Relaxation rate of a birth–death process with stimulated and spontaneous emission

A count n = 0, 1, 2, … rises by one at rate b(n) = 4n²/(n² + 25) + 3(n + 1) (cooperative self-activation + stimulated and spontaneous emission) and falls by one at rate d(n) = 6n (decay). Bound the generator's gap Δ, with no cut-off on n.

Bounds are rounded outwards (lower ones down, upper ones up), and the constant B in Hardy's inequality is rounded up. Percentages come from the printed bounds.

For any observable f, the differences f(n+1) − f(n) decay under a tridiagonal matrix whose row n is −d(n), a(n) = b(n) + d(n+1), −b(n+1). Constants drop out, so its lowest level is Δ. A positive trial vector with successive ratios v(n) gives Chen's Barta-type bound Δ ≥ inf κ(n), κ = a(n) − d(n)/v(n−1) − b(n+1)v(n).
With v = 1, κ = (3n⁴ + 6n³ + 153n² − 50n + 1850)/[(n² + 25)(n² + 2n + 26)], and runs 37/13, 2.60, 2.49, 2.50, 105/41, 161/61, …. Its least value is at n = 2, so Δ ≥ 2.49.

From π(n+1)/π(n) = b(n)/d(n+1), the equilibrium π runs 0.486, 0.243, 0.125, 0.066, 0.036, 0.020, 0.011, 0.0061, 0.0034, …, with median 1. Hardy's inequality gives Δ ≥ 1/(4B), where B is the largest product of a tail's probability and the resistance Σ1/(πb) between it and the median. From the unrounded π, the largest on each side are 1/b(0) = 1/3 for n = 0 and 0.147 × 1.51 for n ≥ 3. So Δ ≥ 1/(4 × 0.334) ≥ 0.748.

To force κ ≥ x, take p(n) = b(n+1)v(n) from the pivots p(n) = a(n) − x − b(n)d(n)/p(n−1). Long values of b, d and a are shown to five digits, but used unrounded:
n | b | d | a | p at x = 2.63, rounded down | at 2.64, up
0 | 3 | 0 | 9 | 6.37 | 6.36
1 | 80/13 | 6 | 236/13 | 9.727 | 9.709
2 | 277/29 | 12 | 799/29 | 13.13 | 13.11
3 | 222/17 | 18 | 630/17 | 16.52 | 16.49
4 | 679/41 | 24 | 1909/41 | 19.87 | 19.82
5 | 20 | 30 | 56 | 23.17 | 23.09
6 | 1425/61 | 36 | 3987/61 | 26.43 | 26.3
7 | 986/37 | 42 | 2762/37 | 29.67 | 29.46
8 | 2659/89 | 48 | 7465/89 | 32.91 | 32.56
9 | 1752/53 | 54 | 4932/53 | 36.18 | 35.6
10 | 36.2 | 60 | 102.2 | 39.53 | 38.55
11 | 2870/73 | 66 | 8126/73 | – | 41.37
12 | 7167/169 | 72 | 120.41 | – | 43.97
13 | 4412/97 | 78 | 12560/97 | – | 46.16
14 | 48.548 | 84 | 138.55 | – | 47.57
15 | 51.6 | 90 | 147.6 | – | 47.34
16 | 54.644 | 96 | 156.64 | – | 43.2
17 | 9056/157 | 102 | 165.68 | – | 26.85
18 | 60.713 | 108 | 174.71 | – | −72.13
As p(10) ≥ b(11), continue with v = 1. Then κ(11 + j) − 2.63 ≥ (37j⁴ + 1702j³ + 31191j² + 247214j + 682938)/[100(j² + 22j + 146)(j² + 24j + 169)] ≥ 0, so Δ ≥ 2.63. The pivot −72.13 shows that a finite block has a level at or below 2.64, so Δ ≤ 2.64.

The same two tests, with x optimized:
pivots kept | tail v | Δ ≥ | Δ ≤ | width over the best upper bound | seconds
4 | 51/50 | 2.564 | 3.94 | 52% | 0.1
8 | 1 | 2.6278 | 2.90 | 10% | 0.1
12 | 1 | 2.6351 | 2.683 | 1.8% | 0.1
15 | 1 | 2.63619 | 2.648 | 0.45% | 0.1
19 | 1 | 2.63641 | 2.6379 | 0.057% | 0.1
23 | 1 | 2.63643 | 2.63660 | 0.0064% | 0.1
27 | 1 | 2.63643 | 2.63646 | 0.0011% | 0.1

So 2.63643 ≤ Δ ≤ 2.63646, a width of 0.0011% of the upper bound. Hardy reaches 28% of that bound, and v = 1 reaches 94%. The test function n has ⟨b⟩/Var n ≈ 6.67/2.53, about 1.00 times that bound (uncertified).